Sums of squares for a spin-½ chain with XYY, YZY and ZZ terms

Each site n ∈ ℤ has a spin ½, with Pauli matrices Xₙ, Yₙ, Zₙ, and

H = Σₙ [−XₙYₙ₊₁Yₙ₊₂ + 2 YₙZₙ₊₁Yₙ₊₂ − 1.5 ZₙZₙ₊₁].

Bound the ground-state energy per site, e, by writing H as a constant plus squares.

Bounds are rounded outwards (lower ones down, upper ones up). Gaps come from the printed numbers.

Term by term, e ≥ −4.5. Anticommuting terms do better: (−X₁Y₂Y₃ + 2Y₂Z₃Y₄ − 1.5Z₃Z₄)² = 7.25, so e ≥ −√7.25 ≥ −2.693.

A square A†A has a nonnegative mean, and a Pauli string's lies in [−1, 1]. Write ≃ for equality once summed over translates.
A = 4 + Z₂X₃ − Z₁X₃ − 2Z₁Z₃ − 2X₂Y₃Y₄ + 3Y₃Z₄Y₅ has A†A = 35 − 2Z₁Z₂ + 8Z₂X₃ − 8Z₁X₃ − 16Z₁Z₃ − 16X₂Y₃Y₄ + 4Y₂Z₃Y₄ + 24Y₃Z₄Y₅ ≃ 35 + 8Z₁X₂ − 2Z₁Z₂ − 8Z₁X₃ − 16Z₁Z₃ − 16X₁Y₂Y₃ + 28Y₁Z₂Y₃.
B = 11 − 4Z₂Z₃ − 3Z₃Z₄ − 2X₁Y₂Y₃ + 2Y₁Z₂Y₃ + 6Y₂Z₃Y₄ − 3X₃Y₄Y₅ has B†B = 199 + 8Z₁X₂ − 88Z₂Z₃ − 66Z₃Z₄ + 24Z₂Z₄ − 16X₁X₂X₃ − 44X₁Y₂Y₃ + 44Y₁Z₂Y₃ + 132Y₂Z₃Y₄ − 66X₃Y₄Y₅ + 18Y₃X₄Y₅ + 24Y₁X₂X₃Y₄ ≃ 199 + 8Z₁X₂ − 154Z₁Z₂ + 24Z₁Z₃ − 16X₁X₂X₃ − 110X₁Y₂Y₃ + 18Y₁X₂Y₃ + 176Y₁Z₂Y₃ + 24Y₁X₂X₃Y₄.
C = 3 − 5Z₂X₃ − 2Z₂Z₃ − 2Z₃Z₄ + 2Z₁X₃ + 3X₂Y₃Y₄ − 2Y₂Z₃Y₄ + 4Y₃Z₄Y₅ has C†C = 75 − 20Z₁Z₂ − 18Z₂X₃ − 12Z₂Z₃ − 12Z₃Z₄ + 12Z₁X₃ + 8Z₂Z₄ + 12X₂X₃X₄ − 2X₂Y₃Y₄ − 12Y₂X₃Y₄ + 18Y₂Z₃Y₄ + 24Y₃Z₄Y₅ − 16Y₂X₃X₄Y₅ ≃ 75 − 18Z₁X₂ − 44Z₁Z₂ + 12Z₁X₃ + 8Z₁Z₃ + 12X₁X₂X₃ − 2X₁Y₂Y₃ − 12Y₁X₂Y₃ + 42Y₁Z₂Y₃ − 16Y₁X₂X₃Y₄.
The summand of H is then ≃ 0.0142 A†A + 0.00686 B†B + 0.0094 C†C − 2.56714 + 0.00072 Z₁X₂ − 0.00156 Z₁Z₂ + 0.0008 Z₁X₃ − 0.01264 Z₁Z₃ − 0.00304 X₁X₂X₃ + 0.0006 X₁Y₂Y₃ − 0.01068 Y₁X₂Y₃ + 0.00024 Y₁Z₂Y₃ − 0.01424 Y₁X₂X₃Y₄, so e ≥ −2.61166, after subtracting the sizes of the leftover strings.

Matrix-product states of bond dimension χ give e ≤ −1.748 (χ = 2), −2.086 (χ = 4), −2.239 (χ = 8), −2.247 (χ = 16) and −2.248 (χ = 32). From its unrounded means, the best has ⟨A†A⟩ = 6.9, ⟨B†B⟩ = 19.87 and ⟨C†C⟩ = 10.6. With their weights these contribute 0.098 + 0.136 + 0.100 = 0.334 to its excess of about 0.364 over −2.61166, and the leftover strings the rest. The best product state found has −1.567, which puts the correlation energy at about 0.681. Gaps to −2.248 below are fractions of that.

A semidefinite program finds the best squares built from all strings, of limited length, in a window of sites, with leftover terms of H bounded by their size:

most factors | most sites spanned | window | strings | e ≥ | gap | time
1 | 1 | 4 | 13 | −4.5 | 331% | 0.02 s
1 | 1 | 12 | 37 | −4.5 | 331% | 0.03 s
2 | 2 | 4 | 40 | −2.632 | 56% | 0.04 s
2 | 2 | 10 | 112 | −2.492 | 36% | 0.4 s
2 | 3 | 6 | 100 | −2.413 | 24% | 0.2 s
3 | 3 | 4 | 112 | −2.579 | 49% | 0.1 s
3 | 3 | 6 | 208 | −2.328 | 12% | 2 s
2 | 3 | 10 | 184 | −2.386 | 20% | 2 s

So −2.328 ≤ e ≤ −2.248. The lower bound comes from the row (3, 3, 6), by a separate certificate that is not printed. The row (2, 3, 6) falls from −2.413 to −2.473 when the squares may not use Yₙ anywhere, −2.440 without XₙYₙ₊₁, −2.438 without XₙYₙ₊₂, −2.438 without YₙYₙ₊₁, −2.436 without YₙZₙ₊₁, −2.435 without ZₙZₙ₊₁, −2.428 without YₙXₙ₊₂ and −2.424 without ZₙYₙ₊₁. Other strings, which it uses no more than these, were not tested.

uncertified mean | best row's optimum | trial state
XₙYₙ₊₁Yₙ₊₂ | 0.234 | 0.187
YₙZₙ₊₁Yₙ₊₂ | −0.748 | −0.845
ZₙZₙ₊₁ | 0.399 | 0.248
ZₙXₙ₊₁ | 0.171 | 0.154
ZₙXₙ₊₂ | 0.045 | 0.021
ZₙZₙ₊₂ | 0.361 | 0.127
XₙXₙ₊₁Xₙ₊₂ | −0.145 | −0.072
YₙXₙ₊₁Yₙ₊₂ | 0.185 | 0.134
YₙXₙ₊₁Xₙ₊₂Yₙ₊₃ | 0.745 | 0.852